The third gap of the optical superlattice 3 cos 4x − 4 cos 6x

An atom on the infinite line has H = −d²/dx² + V with V = 3 cos 4x − 4 cos 6x, of period π, in recoil units. Bound the gap between bands 3 and 4.

Bounds are rounded outwards (lower ones down, upper ones up). Percentages, and bounds on the gap for this V, come from the printed numbers.

V is even, so by Floquet theory gap n lies between the levels aₙ and bₙ that grow out of cos nx and sin nx. Here they are a₃ and b₃, of antiperiod π. Subdividing the period proves V ≥ v = −5.82, against −7 from the amplitudes alone.

a₃ is the second level among cos x, cos 3x, cos 5x, …, where
V cos x = 1.5 cos 3x − 0.5 cos 5x − 2 cos 7x
V cos 3x = 1.5 cos x − 2 cos 3x + 1.5 cos 7x − 2 cos 9x
V cos 5x = −0.5 cos x + 1.5 cos 9x − 2 cos 11x
Twice the mean of f(H − E)g, for f and g up to cos 5x, is the matrix

  [1 − E, 1.5, −0.5]
  [1.5, 7 − E, 0]
  [−0.5, 0, 25 − E]

At E = 7.36 its pivots in Gaussian elimination (exact in sign) are −6.36, −0.00623 and 19.9. As two are negative, min–max gives a₃ < 7.36. On the omitted waves H − E ≥ q² + v − E, where q ≥ 7 is the wave number. So the Schur complement is at least the matrix minus Σ uuᵀ/(q² + v − E), with u each wave's column of couplings. For the lower bound take E = 7.27:

omitted | u | denominator
cos 7x | (−2, 1.5, 0) | 49 − 5.82 − 7.27 = 35.91
cos 9x | (0, −2, 1.5) | 81 − 5.82 − 7.27 = 67.91
cos 11x | (0, 0, −2) | 121 − 5.82 − 7.27 = 107.91

The entries that change are
(1, 1): −6.27 − 4/35.91 ≈ −6.381390
(1, 2): 1.5 + 3/35.91 ≈ 1.583542
(2, 2): −0.27 − 2.25/35.91 − 4/67.91 ≈ −0.391558
(2, 3): 0 + 3/67.91 ≈ 0.044176
(3, 3): 17.73 − 2.25/67.91 − 4/107.91 ≈ 17.659800

The pivots become −6.38, 0.00140 and 13.1. As only one is negative, a₃ ≥ 7.27.

b₃ is the second level among sin x, sin 3x, sin 5x, …, where
V sin x = −1.5 sin 3x + 3.5 sin 5x − 2 sin 7x
V sin 3x = −1.5 sin x + 2 sin 3x + 1.5 sin 7x − 2 sin 9x
V sin 5x = 3.5 sin x + 1.5 sin 9x − 2 sin 11x
Up to sin 5x the matrix is

  [1 − E, −1.5, 3.5]
  [−1.5, 11 − E, 0]
  [3.5, 0, 25 − E]

At E = 11.21 its pivots are −10.2, 0.0104 and −10.5. As two are negative, b₃ < 11.21. For the lower bound take E = 11.04:

omitted | u | denominator
sin 7x | (−2, 1.5, 0) | 49 − 5.82 − 11.04 = 32.14
sin 9x | (0, −2, 1.5) | 81 − 5.82 − 11.04 = 64.14
sin 11x | (0, 0, −2) | 121 − 5.82 − 11.04 = 104.14

The entries that change are
(1, 1): −10.04 − 4/32.14 ≈ −10.1645
(1, 2): −1.5 + 3/32.14 ≈ −1.4067
(2, 2): −0.04 − 2.25/32.14 − 4/64.14 ≈ −0.1724
(2, 3): 0 + 3/64.14 ≈ 0.0468
(3, 3): 13.96 − 2.25/64.14 − 4/104.14 ≈ 13.8865

The pivots become −10.2, 0.0223 and 6.50. As only one is negative, b₃ ≥ 11.04.

So 3.68 ≤ b₃ − a₃ ≤ 3.94. With other numbers of waves in each sector:

waves | a₃ | b₃ | uncertainty/gap | time
2 | [7.270, 7.355] | [11.03, 11.23] | 7.5% | 2 ms
3 | [7.270, 7.354] | [11.04, 11.21] | 6.7% | 2 ms
4 | [7.274, 7.330] | [11.063, 11.123] | 3.1% | 2 ms
5 | [7.278944, 7.279024] | [11.06847, 11.06876] | 0.0098% | 2 ms
6 | [7.278945, 7.279007] | [11.06848, 11.06862] | 0.0053% | 2 ms
7 | [7.278947, 7.278961] | [11.068484, 11.068499] | 0.00077% | 2 ms

The gap therefore lies in [3.789523, 3.789552].

Perturbatively, a₃ − b₃ is about twice the amplitude for scattering from wave number −3 to 3. Keeping only forward steps:
−3 → 3: −2
Twice that is about −4.00, which is 1.06 times the true value.

Changing one amplitude:

amplitude of cos 6x | a₃ − b₃
4 | [3.78, 3.79]
0 | 0, as the period shortens
−2 | [−1.90, −1.89]
−4 | [−3.79, −3.78]
−8 | [−7.55, −7.54]
−12 | [−11.3, −11.2]